Carrying a lower bound's operators from one geometry to the next: two C–H σ bonds and one unpaired electron of H₃C···CH₃···SiH₃ with C1 3.70 Å from C5 and 1.91 Å from Si

The reacting complex H₃C···CH₃···SiH₃, with C1 3.70 Å from C5 and 1.91 Å from Si, in a straight line. Bond lengths in Å: C1–H2, C1–H3 1.08. We keep 5 electrons in 5 localized ROHF/cc-pVDZ orbitals of the doublet, and freeze the other 30. Filled in the mean field: 1 = σ(C1–H2), 2 = σ(C1–H3). Half filled: 3 = sp(C5). Empty: 4 = σ*(C1–H2), 5 = σ*(C1–H3).

Let a_p and b_p remove an up and a down electron from orbital p, and E_pq = a_p†a_q + b_p†b_q. Then H = Σ h_pq E_pq + ½ Σ (pq|rs) (E_pq E_rs − δ_qr E_ps) is defined by these rounded integrals, with h_pq = h_qp and (pq|rs) = (qp|rs) = (rs|pq). Any others are set to zero. That can drop small repulsion integrals, apart from their mean field, which we add to h. With that and the rounding, this H is only a model of the active space. Energies are in millihartree.
h11 = −2300, h22 = −2300, h33 = −1086, h44 = −1438, h55 = −1438, h12 = −148, h13 = 14, h14 = −163, h15 = −60, h23 = 14, h24 = −60, h25 = −163, h34 = 11, h35 = 11, h45 = −33
(11|11) = 687, (11|22) = 405, (11|33) = 165, (11|44) = 630, (11|55) = 416, (22|22) = 687, (22|33) = 165, (22|44) = 416, (22|55) = 630, (33|33) = 582, (33|44) = 162, (33|55) = 162, (44|44) = 632, (44|55) = 427, (55|55) = 632
(12|12) = 17, (14|14) = 151, (15|15) = 20, (24|24) = 20, (25|25) = 151, (45|45) = 21
(11|12) = 20, (11|13) = −9, (11|14) = −5, (11|15) = 9, (11|23) = −4, (11|24) = 28, (11|25) = 93, (11|34) = −2, (11|35) = −3, (11|45) = 7, (22|12) = 20, (22|13) = −4, (22|14) = 93, (22|15) = 28, (22|23) = −9, (22|24) = 9, (22|25) = −5, (22|34) = −3, (22|35) = −2, (22|45) = 7, (33|12) = 5, (33|13) = 4, (33|14) = −2, (33|15) = 3, (33|23) = 4, (33|24) = 3, (33|25) = −2, (33|34) = 5, (33|35) = 5, (33|45) = 2, (44|12) = 14, (44|13) = −8, (44|14) = −9, (44|15) = 5, (44|23) = −4, (44|24) = 20, (44|25) = 100, (44|34) = −2, (44|35) = −3, (55|12) = 14, (55|13) = −4, (55|14) = 100, (55|15) = 20, (55|23) = −8, (55|24) = 5, (55|25) = −9, (55|34) = −3, (55|35) = −2
(12|14) = 7, (12|15) = 16, (12|24) = 16, (12|25) = 7, (12|45) = 14, (13|25) = −2, (14|15) = 4, (14|23) = −2, (14|24) = −4, (14|25) = 39, (14|34) = −3, (14|45) = −5, (15|24) = 14, (15|25) = −4, (15|45) = 18, (24|25) = 4, (24|45) = 18, (25|35) = −3, (25|45) = −5

E₀ is the lowest energy of this finite-basis H for 5 electrons with total spin 1/2. ⟨H⟩ is linear in the moments γ_pq = ⟨E_pq⟩ and Γ(pq|rs) = ⟨E_pq E_rs⟩ − δ_qr γ_ps, the spin-free one- and two-electron reduced density matrices (RDMs). As H is real, we can take the state to be real, with γ_pq = γ_qp and Γ(pq|rs) = Γ(rs|pq) = Γ(qp|sr). Minimizing ⟨H⟩ over all values of the moments that meet a chosen set of necessary conditions is a semidefinite program, and gives a lower bound (the variational 2-RDM method, or bootstrap).

Our operators are the excitations E_pq, the triplet excitations M_pq = √6 b_p†a_q, the singlet pairs S_pq = b_q a_p + b_p a_q, the triplet pairs T_pq = √6 a_q a_p, the hole pairs S† and T†, and c_p = √2 a_p and c†. The square roots only clear fractions. Averaging a state over all directions of its spin leaves γ and Γ unchanged, so we always do so, for trial states too. Then γ and Γ determine the averages of our operators' products. Normal ordering gives
⟨S_pq†S_rs⟩ = Γ(pr|qs) + Γ(ps|qr)
For holes, add 2δ_pq w_rs + 2δ_rs w_pq − δ_ps w_rq − δ_rq w_ps to each Γ(pq|rs), where w = δ − γ.

The N-representability conditions that we impose are:
- Sum rules, two for the number of electrons and one for the total spin: Σ γ_pp = 5, Σ_r Γ(pq|rr) = 4γ_pq and Σ Γ(pq|qp) = −4.
- Box bounds: 0 ≤ γ_pp ≤ 2, 0 ≤ Γ(pp|qq) ≤ 4, and any other γ is within ±1 and Γ within ±2.
- ⟨A†A⟩ ≥ 0 for each single operator A above.
- The square O†O has ⟨O†O⟩ ≥ 0 for every real combination O of the operators in a chosen basis, so that their moment matrix ⟨A†B⟩ is positive semidefinite. It has a block for each type of operator, and the constant 1 counts as type E. Complete blocks give the P (S, T), Q (S†, T†) and G (E, M) conditions.

This H is small enough to diagonalize, so we do that first. To make a trial state, we take the main kets of the exact lowest state, and optimize and round their amplitudes. This trial state, which we don't normalize, gives an upper bound. In its kets, pq creates the singlet pair a_p†b_q† + a_q†b_p†, pp creates a_p†b_p†, and a lone p creates a_p†.
ψ = 500|11 22 3⟩ − 44|11 55 3⟩ − 44|22 44 3⟩ − 10|14 25 3⟩ − 6|15 24 3⟩ − 4|11 44 3⟩ − 4|22 55 3⟩ + 4|44 55 3⟩ − 3|12 44 3⟩ − 3|12 55 3⟩
Its energy is U ≈ −6695.151, and its correlation energy, counted from its first ket, is 29. The orbitals hold 1.98, 1.98, 1.00, 0.02 and 0.02 electrons. By the gap we mean U minus the lower bound, and by a gain or loss a rise or fall of the lower bound. We also solve with complete blocks beforehand, and use that bound and E₀ to judge our progress and decide when to stop.

We start from the 68 operators that come nearest to annihilating ψ, and add 8 by a quick search that, after each solve, takes the candidate with the highest estimated gain per operator. That gives this basis:
Block E: all but the constant, E11, E22, E31, E33, E41, E42, E43, E51 and E53
Block M: all but M31, M32, M33, M42, M43, M51, M52 and M53
Block S: all but S12 and S13
Block S†: all but S34†, S35† and S45†
Block T: all but T12, T13 and T23
Block T†: all but T34†, T35† and T45†
Block c: c4, c5
Block c†: c1†, c2†
The bound is then −6714.61.

At each step we look for single operators or small groups that would rule out the current minimizer, and shortlist them, mainly by cheap estimates that use ψ. We try each candidate by solving again, and keep the one that raises the bound most per operator. Those that we show or work through are picked afterwards: the winner, and a sample that favours large gains and violations. Choices are made before rounding, and ties or very near ties are broken arbitrarily. Gains, losses and computed bounds follow from the rounded gaps, so a very small gain or loss shows as zero. Moments, matrix entries, weights and other diagnostics are each rounded from unrounded values, so they can disagree in the last digits, or show as zero when small. Numbers are computed in floating point unless they are called proved. Proved bounds are rounded outwards, and the windows between them come from the printed numbers, as do percentages. By the minimizer we mean the optimal moments, taken near their analytic centre if they aren't unique.

The dual solution is a certificate: it writes ⟨H⟩ as the bound plus nonnegative terms, such as weighted squares. A term's slack is its value in ψ, so the slacks add up to the gap and show where the bound, or ψ, falls short. In a tight certificate, an operator's square can therefore have a large weight only if the operator nearly annihilates ψ. A certificate's split into squares isn't unique, so squares that we quote in different places can come from different splits.

Step 1. The gap is 19.46. We try 31 candidates.
Slack in each block or other part of the certificate, leaving out any that rounds to zero: E 9.8, M 7.0, S 1.1, S† 1.3, T 0.1, T† 0.2.
Terms with most slack, taking at most one from each block: the square of E25 + 0.83 E14 + 0.22 E52 + 0.15 E44 + … with weight 173 has 8.1; the square of M14 + 0.53 M25 − 0.46 M44 − 0.4 M55 + … with weight 80 has 4.0.
The off-diagonal moments that lower the minimizer's energy most, relative to ψ, are Γ(14|25) = −0.25 (−0.06 in ψ; coefficient 78 in ⟨H⟩, counting every term with this moment), Γ(14|14) = −0.26 (−0.17 in ψ; coefficient 151 in ⟨H⟩) and Γ(25|25) = −0.22 (−0.17 in ψ; coefficient 151 in ⟨H⟩).
As a check, we then solve for each operator not yet in block E, with these gains: the constant → 0.06; E11 → 0.08; E22 → 0.05; E31 → 0.20; E33 → 0.33; E41 → 7.45; E42 → 0.06; E43 → 0.05; E51 → 0.14; E53 → 0.15.
And for each not yet in block M: M31 → 0.29; M32 → 0.28; M33 → 0.12; M42 → 2.05; M43 → 0.23; M51 → 2.12; M52 → 2.60; M53 → 0.15.
And for each not yet in block S: S12 → 2.37; S13 → 0.49.
And for each not yet in block S†: S34† → 0.39; S35† → 0.37; S45† → 2.64.
And for each not yet in block T: T12 → 0.00; T13 → 0.26; T23 → 0.07.
And for each not yet in block T†: T34† → 0.08; T35† → 0.01; T45† → 0.02.
The best of these is also the best of our candidates. We keep E41, which moves an electron from σ(C1–H2) to σ*(C1–H2). To see why E14 and E41 go together, note that E14|22 44 3⟩ = E41|11 22 3⟩. These kets have amplitudes −44 and 500 in ψ, so they cancel in E14 + 0.088 E41. Its square averages to 0.0016 in ψ, against 0.017 for E14 alone. The new certificate has E41 in the square of E14 + 0.93 E25 + 0.22 E55 + 0.13 E41 + …, with weight 133, and its cross terms with E41 supply 31 of the coefficient 78 of Γ(14|25) in ⟨H⟩.

In tables, O combines the new operators, and perhaps some already in the basis, so that its square has a negative average at the minimizer.

Steps 2 to 4, showing only what we keep:
step | gap | add | O | ⟨O†O⟩ | in ψ | gain
2 | 12.01 | M52 | M25 + 0.9 M14 − 0.2 M41 − 0.2 M52 | −0.24 | 0.13 | 4.43
3 | 7.58 | E22, E33 | E14 − 0.8 E33 + 0.4 E22 + 0.1 E41 | −0.055 | 0.0071 | 4.94
4 | 2.640 | 1 | E33 + 0.82 E22 + 0.8 E55 + 0.4 E34 − 2.6 | −0.0023 | 0.0034 | 0.489

With 5 operators added, the gap is 2.151. We stop here, and accept this gap against the 1.066 that complete blocks would leave. We try removing each operator in turn, and drop 23 that add little. We keep these, with a gap of 2.322:
Block E: all but E11, E31, E42, E43, E51 and E53
Block M: all but M23, M31, M32, M33, M42, M43, M51 and M53
Block S: all but S12, S13, S15, S33 and S35
Block S†: S11†, S12†, S22†, S44†, S55†
Block T: T14, T15, T25
Block T†: T13†, T14†, T25†

The sum-of-squares certificate for the conditions that we chose, rounded to rational numbers and verified in exact arithmetic, proves E₀ ≥ −6697.474. These are some of its main squares:
weight | operator | slack
378 | E25 + 0.15 E14 + 0.1 E52 + 0.11 + … | 0.08
348 | E14 + 0.2 E55 + 0.18 E22 − 0.36 + … | 0.10
258 | E22 + 0.97 E55 + 0.35 E12 − 2 + … | 0.40
83 | M14 + 0.33 M25 + 0.16 M11 − 0.14 M55 + … | 0.08
Note that E25|11 55 3⟩ = E52|11 22 3⟩. These kets have amplitudes −44 and 500 in ψ, so they cancel in E25 + 0.088 E52. Its square averages to 0.0016 in ψ, against 0.017 for E25 alone.
The sum E22 + E55 counts the electrons in σ(C1–H3) and σ*(C1–H3) together, and that number fluctuates much less than its parts: its variance is 0.00065 in ψ, against 0.032 for E55 alone.
The sum E22 + E55 counts the electrons in σ(C1–H3) and σ*(C1–H3) together, and that number fluctuates much less than its parts: its variance is 0.00065 in ψ, against 0.032 for E22 alone.

With the trial state, we have proved −6697.474 ≤ E₀ ≤ −6695.151, a window of 2.323, or 8.0% of ψ's correlation energy. Our earlier diagonalization gave E₀ ≈ −6695.228, so the lower bound is off by 2.246 and the upper by 0.077.

The next geometry: two C–H σ bonds and one unpaired electron of H₃C···CH₃···SiH₃ with C1 2.21 Å from C5 and 2.10 Å from Si. We number each geometry's orbitals to match the last as well as we can, by their names, integrals and mean-field density, and carry each operator over by those numbers. H now has these integrals:
h11 = −2424, h22 = −2424, h33 = −1437, h44 = −1538, h55 = −1538, h12 = −149, h13 = 40, h14 = −191, h15 = −56, h23 = 40, h24 = −56, h25 = −191, h34 = −7, h35 = −7, h45 = −49
(11|11) = 689, (11|22) = 398, (11|33) = 276, (11|44) = 633, (11|55) = 409, (22|22) = 689, (22|33) = 276, (22|44) = 409, (22|55) = 633, (33|33) = 537, (33|44) = 263, (33|55) = 263, (44|44) = 635, (44|55) = 418, (55|55) = 635
(12|12) = 16, (13|13) = 10, (14|14) = 150, (15|15) = 21, (23|23) = 10, (24|24) = 21, (25|25) = 150, (34|34) = 4, (35|35) = 4, (45|45) = 21
(11|12) = 16, (11|13) = −48, (11|23) = −10, (11|24) = 30, (11|25) = 94, (11|34) = 8, (11|35) = −3, (11|45) = 4, (22|12) = 16, (22|13) = −10, (22|14) = 94, (22|15) = 30, (22|23) = −48, (22|34) = −3, (22|35) = 8, (22|45) = 4, (33|12) = 13, (33|13) = 28, (33|14) = 17, (33|15) = 5, (33|23) = 28, (33|24) = 5, (33|25) = 17, (33|34) = −12, (33|35) = −12, (33|45) = 3, (44|12) = 10, (44|13) = −43, (44|14) = −9, (44|15) = −2, (44|23) = −13, (44|24) = 23, (44|25) = 99, (44|34) = 11, (44|35) = −4, (44|45) = −2, (55|12) = 10, (55|13) = −13, (55|14) = 99, (55|15) = 23, (55|23) = −43, (55|24) = −2, (55|25) = −9, (55|34) = −4, (55|35) = 11, (55|45) = −2
(12|14) = 11, (12|15) = 15, (12|24) = 15, (12|25) = 11, (12|34) = −3, (12|35) = −3, (12|45) = 13, (13|14) = 4, (13|23) = 4, (13|24) = −4, (13|25) = −9, (13|34) = −2, (14|15) = 5, (14|23) = −9, (14|24) = −6, (14|25) = 38, (14|34) = −19, (14|35) = −2, (14|45) = −8, (15|23) = −4, (15|24) = 13, (15|25) = −6, (15|45) = 17, (23|25) = 4, (23|35) = −2, (24|25) = 5, (24|45) = 17, (25|34) = −2, (25|35) = −19, (25|45) = −8

As before, we first diagonalize H, solve with complete blocks, and make a trial state:
ψ = 500|11 22 3⟩ − 43|11 55 3⟩ − 43|22 44 3⟩ − 9|14 25 3⟩ − 7|11 55 2⟩ − 7|22 44 1⟩ − 5|15 24 3⟩ − 4|11 44 3⟩ − 4|12 44 3⟩ − 4|12 55 3⟩ − 4|22 55 3⟩ + 4|44 55 3⟩ − 2|11 45 3⟩ + 2|12 33 4⟩ + 2|12 33 5⟩ − 2|22 45 3⟩
Its energy is U ≈ −7140.137, and its correlation energy, counted from its first ket, is 29. The orbitals hold 1.98, 1.98, 1.00, 0.02 and 0.02 electrons.

With the same 58 operators, the bound is −7208.1 and the gap is 68.0. This is what removing some of them would lose, for the last H and for this one:
operator | loss before | loss now
E23 | 11.20 | 115.5
E32 | 0.71 | 45.1
M11 | 0.83 | 0.8
S11† | 0.92 | 0.7
T14† | 0.013 | 0.0
T25† | 0.014 | 0.0

Step 1. The gap is 68.0. We try 44 candidates, and show 9.
Slack by part: box bounds 60, E 5, M 2, S 1.
Off the diagonal, the energy is lowered most by Γ(13|13) = −2 (0.00 in ψ; coefficient 10 in ⟨H⟩), Γ(13|24) = 2 (0.00 in ψ; coefficient −8 in ⟨H⟩) and Γ(13|34) = 2 (0.00 in ψ; coefficient −4 in ⟨H⟩).
add | O | ⟨O†O⟩ | in ψ | gain
E31 | E31 − 0.8 E24 − 0.8 E34 | −5.4 | 1.0 | 44.5
E42 | E13 − 0.6 E42 | −1.7 | 0.71 | 15.9
E53 | E35 + 0.8 E53 | −2.6 | 0.64 | 8.5
M31 | M13 − 0.8 M31 | −7.7 | 1.9 | 42.9
S33 | S33 + S44 | −8.0 | 0.03 | 35.8
S33† | S11† + S33† | −8.0 | 0.03 | 36.9
S34† | S12† − 0.8 S34† | −2.6 | 0.62 | 15.9
T13, T34 | T34 − 0.5 T13 | −1.2 | 0.77 | 6.6
T12†, T34† | T12† − 0.5 T34† | −1.2 | 0.74 | 21.7
We keep E31, which moves an electron from σ(C1–H2) to sp(C5).

Step 2. The gap is 23.46. We try 47 candidates, and show 6.
Terms with most slack: 4.0(2 + Γ(34|34)) has 8; 4.0(2 + Γ(35|35)) has 8.
Off the diagonal, the energy is lowered most by Γ(34|34) = −2 (0.00 in ψ; coefficient 4 in ⟨H⟩), Γ(35|35) = −2 (0.00 in ψ; coefficient 4 in ⟨H⟩) and Γ(14|34) = 0.09 (0.01 in ψ; coefficient −38 in ⟨H⟩).
add | O | ⟨O†O⟩ | in ψ | gain
E43 | E34 + 0.8 E43 | −2.6 | 0.64 | 9.32
E53 | E35 + 0.8 E53 | −2.6 | 0.64 | 8.50
M43 | M34 − 0.8 M43 | −7.7 | 1.9 | 9.04
M53 | M35 − 0.8 M53 | −7.7 | 1.9 | 8.01
S33 | S33 + S44 | −8.0 | 0.03 | 16.53
S33† | S33† + 0.6 S44† | −3.4 | 1.4 | 17.22
We keep S33†, which puts a singlet pair into sp(C5). The new certificate has S33† in the square of S33† + 0.1 S12† + 0.09 S22† + 0.03 S44† + …, with weight 30, and its cross terms with S33† supply all of the coefficient 4 of Γ(34|34) in ⟨H⟩.

If a square averages to −v at the minimizer, forcing it up to zero should raise the bound by about kv²/2, where k is its stiffness. A new operator often gains more than that, since it allows other squares too. One extra solve gives the stiffness of every square: 1/k = gᵀ(∇²Φ)⁻¹g, where g is the gradient of that average with respect to the independent moments, and Φ = −μ Σ log det is the interior-point solver's barrier, summed over the blocks and scalar inequalities, at the central path's point with μ = gap/200. These estimates can be a poor guide, so we leave them out at steps where box bounds account for much of the gap, and out of a step's table, or its set of worked examples, if that has an estimate far above the gap.

Step 3. The gap is 6.24. We try 44 candidates, and show 10.
Terms with most slack: the square of E14 + 0.6 E55 + 0.53 E22 − 1.5 + … with weight 157 has 1.0; the square of M14 − 0.42 M34 − 0.21 M24 + 0.14 M25 + … with weight 72 has 0.7.
Off the diagonal, the energy is lowered most by Γ(14|34) = 0.10 (0.01 in ψ; coefficient −38 in ⟨H⟩), Γ(25|25) = −0.184 (−0.171 in ψ; coefficient 150 in ⟨H⟩), γ12 = 0.006 (0.003 in ψ; coefficient −298 in ⟨H⟩) and Γ(14|22) = −0.006 (0.000 in ψ; coefficient 188 in ⟨H⟩).
add | lowest eigenvector of the enlarged matrix | eigenvalue −v | eigenvector's square in ψ | k | kv²/2 | gain
E42 | 0.5 E24 + 0.5 E35 − 0.4 E14 + 0.05 E42 + … | −0.0043 | 0.013 | 11000 | 0.10 | 0.46
E43 | 0.8 E14 − 0.4 E34 + 0.3 E23 − 0.1 E43 + … | −0.016 | 0.018 | 740 | 0.09 | 1.76
E51 | 0.6 E25 + 0.4 E23 − 0.4 E15 − 0.04 E51 + … | −0.0024 | 0.0040 | 1700 | <0.01 | 0.29
M23 | 0.7 M14 − 0.5 M23 − 0.3 M34 + 0.2 M55 + … | −0.0092 | 0.012 | 1400 | 0.06 | 0.18
M42 | 0.6 M14 − 0.4 M25 − 0.4 M34 + 0.04 M42 + … | −0.0093 | 0.014 | 4400 | 0.19 | 0.30
M43 | 0.8 M14 − 0.4 M34 + 0.3 M15 + 0.1 M43 + … | −0.047 | 0.047 | 30 | 0.03 | 1.38
S12 | 0.6 S55 + 0.5 S44 − 0.5 S45 − 0.08 S12 + … | −0.011 | 0.0069 | 6200 | 0.38 | 0.53
S33 | 0.7 S33 + 0.5 S55 + 0.5 S44 + 0.05 S22 + … | −0.14 | 0.001 | 27 | 0.26 | 0.27
T24, T34 | 0.8 T14 − 0.4 T34 + 0.3 T25 − 0.3 T24 + … | −0.0083 | 0.0039 | 6400 | 0.22 | 0.32
T15†, T24† | 0.7 T25† + 0.6 T14† + 0.3 T24† + 0.3 T15† + … | −0.0053 | 0.0019 | 8000 | 0.11 | 0.18
We keep E43, which moves an electron from sp(C5) to σ*(C1–H2). The new certificate has E43 in the square of E14 − 0.11 E24 + 0.1 E41 − 0.04 E43 + …, with weight 346, and its cross terms with E43 supply −30 of the coefficient −38 of Γ(14|34) in ⟨H⟩.

Step 4. The gap is 4.48. We try 44 candidates, and show 8.
Terms with most slack: the square of E14 − 0.68 E25 − 0.32 E24 − 0.44 + … with weight 165 has 0.9; the square of S55 + 0.19 S25 + 0.13 S44 + 0.11 S14 + … with weight 100 has 0.34; the square of M55 − 0.9 M14 − 0.65 M44 + 0.6 M22 + … with weight 37 has 0.31.
Off the diagonal, the energy is lowered most by Γ(25|25) = −0.180 (−0.171 in ψ; coefficient 150 in ⟨H⟩), Γ(14|14) = −0.179 (−0.171 in ψ; coefficient 150 in ⟨H⟩) and γ12 = 0.006 (0.003 in ψ; coefficient −298 in ⟨H⟩).
add | eigenvector | −v | in ψ | k | kv²/2 | gain
E42 | 0.6 E14 − 0.5 E24 + 0.3 E13 − 0.04 E42 + … | −0.0029 | 0.0085 | 21000 | 0.09 | 0.35
E53 | 0.7 E14 + 0.4 E23 − 0.4 E35 − 0.1 E53 + … | −0.015 | 0.020 | 360 | 0.04 | 0.61
M43 | 0.6 M15 + 0.5 M14 − 0.4 M24 + 0.07 M43 + … | −0.014 | 0.019 | 1100 | 0.11 | 0.31
S12 | 0.6 S44 + 0.5 S55 + 0.4 S34 − 0.08 S12 + … | −0.011 | 0.0068 | 5700 | 0.34 | 0.43
S33 | 0.7 S33 + 0.6 S55 + 0.2 S44 − 0.2 S45 + … | −0.11 | 0.003 | 29 | 0.18 | 0.17
S23†, S35† | 0.6 S23† + 0.5 S12† + 0.5 S11† − 0.2 S22† + … | −0.013 | 0.013 | 840 | 0.07 | 0.14
T24 | 0.8 T14 + 0.5 T25 − 0.3 T24 − 0.2 T15 | −0.0032 | 0.0019 | 14000 | 0.07 | 0.08
T15† | 0.8 T25† + 0.5 T14† + 0.2 T15† + … | −0.0020 | 0.0015 | 17000 | 0.03 | 0.08
We keep E53, which moves an electron from sp(C5) to σ*(C1–H3).

Step 5. The gap is 3.87. We try 38 candidates, and show 10.
(a) The minimizer has Γ(23|53) = −0.005 (0.000 in ψ; coefficient −4 in ⟨H⟩). For A = S25† and B = S33†,
⟨A†A⟩ = 2 − γ22 − γ55 + Γ(22|55) + Γ(25|52) = 0.003
⟨A†B⟩ = 2Γ(23|53) = −0.0093, ⟨B†B⟩ = 4 − 4γ33 + 2Γ(33|33) = 0.002
So O = A + B has ⟨O†O⟩ = −0.014, against 0.0032 in ψ.
Adding S25† would give the enlarged matrix the lowest eigenvalue −0.0088, whose eigenvector's square has stiffness 1500, which suggests a gain of 0.06. It gains 0.10.
(b) The minimizer has Γ(22|23) = 0.010 (0.000 in ψ; coefficient −96 in ⟨H⟩). For A = S22†, B = S23†, C = S11† and D = S55†,
⟨A†A⟩ = 4 − 4γ22 + 2Γ(22|22) = 0.0334
⟨A†B⟩ = −2γ23 + 2Γ(22|23) = 0.0033, ⟨B†B⟩ = 2 − γ22 − γ33 + Γ(22|33) + Γ(23|32) = 0.013
⟨A†C⟩ = 2Γ(12|12) = 0.0115, ⟨B†C⟩ = 2Γ(12|13) = −0.003, ⟨C†C⟩ = 4 − 4γ11 + 2Γ(11|11) = 0.034
⟨A†D⟩ = 2Γ(25|25) = −0.357, ⟨B†D⟩ = 2Γ(25|35) = 0.051, ⟨C†D⟩ = 2Γ(15|15) = −0.058, ⟨D†D⟩ = 4 − 4γ55 + 2Γ(55|55) = 3.96
So O = A − 0.5B − 0.2C + 0.1D has ⟨O†O⟩ = −0.0051, against 0.0030 in ψ.
Adding S23† would give eigenvalue −0.0054 and stiffness 2000, so we expect 0.03. It gains 0.06.
Gains from other candidates: E42 → 0.30; M23 → 0.16; M32 → 0.21; M43 → 0.23; S12 → 0.32; S33 → 0.12; S35 → 0.03; T15† and T24† → 0.11.
We keep S12, which takes a singlet pair from σ(C1–H2) and σ(C1–H3).

With 5 operators added, the gap is 3.55. We stop here, and accept this gap against the 1.701 that complete blocks would leave. We try removing each operator in turn, and drop 10 that add little. We keep these, with a gap of 3.79:
Block E: all but E11, E42 and E51
Block M: all but M13, M21, M23, M31, M32, M33, M35, M42, M43, M51 and M53
Block S: S11, S12, S14, S22, S23, S25, S44, S55
Block S†: S11†, S12†, S22†, S33†, S44†, S55†
Block T†: T14†, T25†

The sum-of-squares certificate for the conditions that we chose, rounded to rational numbers and verified in exact arithmetic, proves E₀ ≥ −7143.93. These are some of its main squares:
weight | operator | slack
398 | E14 + 0.16 E25 − 0.11 E33 + 0.1 E41 + … | 0.53
360 | E22 + 0.94 E55 + 0.54 E33 − 2.54 + … | 0.32
350 | E25 + 0.09 E52 − 0.08 E33 + 0.08 + … | 0.36
69 | M14 + 0.47 M25 + 0.47 M44 + 0.37 M11 + … | 0.17
Note that E14|22 44 3⟩ = E41|11 22 3⟩. These kets have amplitudes −43 and 500 in ψ, so they cancel in E14 + 0.086 E41. Its square averages to 0.0017 in ψ, against 0.016 for E14 alone.

With the trial state, we have proved −7143.93 ≤ E₀ ≤ −7140.13, a window of 3.80, or 13% of ψ's correlation energy. Our earlier diagonalization gave E₀ ≈ −7140.31, so the lower bound is off by 3.62 and the upper by 0.18.

Here is a summary, with the gap that each H has if we give it the final basis, or complete blocks:
C1–C5 minus C1–Si in Å | gap at first | added | dropped | kept | gap then | with the final basis | with complete blocks
1.79 | 19.46 | 5 | 23 | 58 | 2.322 | 1.529 | 1.066
0.11 | 68.0 | 5 | 10 | 53 | 3.79 | 3.79 | 1.701